Ising model on the Lieb lattice: how to share the energy among clusters

The infinite Lieb lattice consists of the integer points (x, y) with no odd coordinate (type A) or one (type B), with metric R² = x² + y². Each site has a spin σ = ±1, and H = Σ J σᵢσⱼ, counting each pair once, with couplings labelled by symmetry class.

class | R² | example | pairs per site
1 | 1 | (0,0) to (1,0), A–B | 4/3
2 | 2 | (1,0) to (0,1), B–B | 4/3
3 | 4 | (0,0) to (2,0), A–A | 2/3
3′ | 4 | (−1,0) to (1,0), B–B, a site at its midpoint | 2/3

Bound the ground-state energy per site, E₀, for (J₁, J₂, J₃, J₃′) = (8, 4, 4, 7), (3, 2, −1, 1) and (5, 3, −1, 1).

With spatial averages C = ⟨σᵢσⱼ⟩, the energy per site is E = (4/3)J₁C₁ + (4/3)J₂C₂ + (2/3)J₃C₃ + (2/3)J₃′C₃′. If a cluster's energy ε averages to E over its symmetry images, then E₀ ≥ min ε. Equal shares divide each coefficient by the number of such terms in the cluster. Optimized shares, from a linear program, move weight between terms that are congruent under the lattice's symmetries. Consistent marginals also allow differences of congruent products that are not in H, which average to zero too. Every bound is checked exactly on all states. The clusters need not be nested, and a site's letter also stands for its value.

sites | cluster | terms in C₁, C₂, C₃, C₃′ | states up to symmetry
5 | a (0,−1), b (0,0), c (1,0), d (2,0), e (0,1) | 4, 2, 1, 1 | 24
9 | a (0,−2), b (0,−1), c (−2,0), d (−1,0), e (0,0), f (1,0), g (2,0), k (0,1), l (0,2) | 8, 4, 4, 2 | 110
11 | a (1,−2), b (0,−1), c (2,−1), d (−1,0), e (0,0), f (1,0), g (2,0), k (3,0), l (0,1), m (2,1), o (1,2) | 8, 12, 1, 4 | 624

The 5-site cluster can be checked by hand. The table below lists its states up to symmetry and a flip of all spins, with their sums of the terms in C₁, C₂, C₃, C₃′, and their energies.
For (8, 4, 4, 7), equal shares for (C₁, C₂, C₃, C₃′) are (8/3, 8/3, 8/3, 14/3), which gives ε₁ ≥ −26/3. Adding −(2/9)(ab + be) + (4/9)bc, which averages to 0, gives ε₁′ ≥ −70/9.
For (3, 2, −1, 1), equal shares are (1, 4/3, −2/3, 2/3), which gives ε₂ ≥ −10/3. Adding −(1/3)cd + (1/9)(ab + be) + (1/9)bc, which averages to 0, gives ε₂′ ≥ −28/9.
For (5, 3, −1, 1), equal shares are (5/3, 2, −2/3, 2/3), which gives ε₃ ≥ −6. Adding −cd + (1/9)(ab + be) + (7/9)bc, which averages to 0, gives ε₃′ ≥ −40/9.

abcde | sums of its terms | 3ε₁ | 9ε₁′ | 3ε₂ | 9ε₂′ | 3ε₃ | 9ε₃′
+++++ | 4, 2, 1, 1 | 70 | 210 | 20 | 60 | 32 | 96
++++− | 2, 0, 1, −1 | 10 | 34 | 2 | 4 | 6 | 16
+++−+ | 2, 2, −1, 1 | 38 | 114 | 18 | 60 | 26 | 96
+++−− | 0, 0, −1, −1 | −22 | −62 | 0 | 4 | 0 | 16
++−++ | 0, −2, 1, 1 | 6 | 10 | −8 | −20 | −12 | −32
++−+− | −2, 0, 1, −1 | −22 | −70 | −10 | −28 | −14 | −40
++−−+ | 2, −2, −1, 1 | 6 | 10 | 2 | 4 | 2 | −8
++−−− | 0, 0, −1, −1 | −22 | −70 | 0 | −4 | 0 | −16
+−+++ | −2, 2, −1, 1 | 6 | 18 | 6 | 12 | 6 | 0
+−+−+ | −4, 2, 1, 1 | 6 | 18 | −4 | −12 | −8 | −24
+−−++ | −2, −2, −1, 1 | −26 | −70 | −10 | −28 | −18 | −40
+−−−+ | 0, −2, 1, 1 | 6 | 26 | −8 | −28 | −12 | −40

For (8, 4, 4, 7), take σ = −1 only where x + y ≡ 0, 3 mod 4 (6-site √2×√2 cell). Its moments (C₁, C₂, C₃, C₃′) are (0, 0, −1, −1), so E₀ ≤ −22/3. The table gives a lowest state of each cluster under equal shares, and its lower bounds. Gaps, in brackets, are relative to the ordering energy (a uniformly random configuration’s energy minus this one’s), 22/3. Consistent marginals gain nothing over optimized shares on these clusters.

sites | lowest state | equal | optimized
5 | +−−++ | −26/3 (18%) | −70/9 (6.1%)
9 | +−+−++−+− | −10 (36%) | −22/3
11 | +−−+−++−++− | −85/9 (29%) | −22/3

So E₀ = −22/3. On 5 sites equal shares pick +−−++, which, averaged over the cluster's symmetries, gives ⟨bc⟩ = 1 but ⟨cd⟩ = −1, although these are congruent.

For (3, 2, −1, 1), take σ = +1 only where y ≡ 1 mod 2 (3-site cell). Its moments are (0, −1, 1, 1), so E₀ ≤ −8/3. Gaps, in brackets, are relative to the ordering energy, 8/3. Consistent marginals gain nothing over optimized shares on these clusters.

sites | lowest state | equal | optimized
5 | ++−+− | −10/3 (25%) | −28/9 (17%)
9 | +−−+++−−+ | −4 (50%) | −8/3
11 | +−−++−++−−+ | −32/9 (33%) | −8/3

So E₀ = −8/3. On 5 sites equal shares pick ++−+−, which gives ⟨ab⟩ = 0 but ⟨cd⟩ = −1.

For (5, 3, −1, 1), take the structure found for (3, 2, −1, 1). Its moments are (0, −1, 1, 1), so E₀ ≤ −4. Gaps, in brackets, are relative to the ordering energy, 4. Consistent marginals gain nothing over optimized shares on these clusters.

sites | lowest state | equal | optimized
5 | +−−++ | −6 (50%) | −40/9 (11%)
9 | +−−+++−−+ | −20/3 (67%) | −4
11 | +−−++−++−−+ | −16/3 (33%) | −4

So E₀ = −4.

The linear programs for the two largest clusters took 0.05 s on 9 sites and 0.2 s on 11 sites.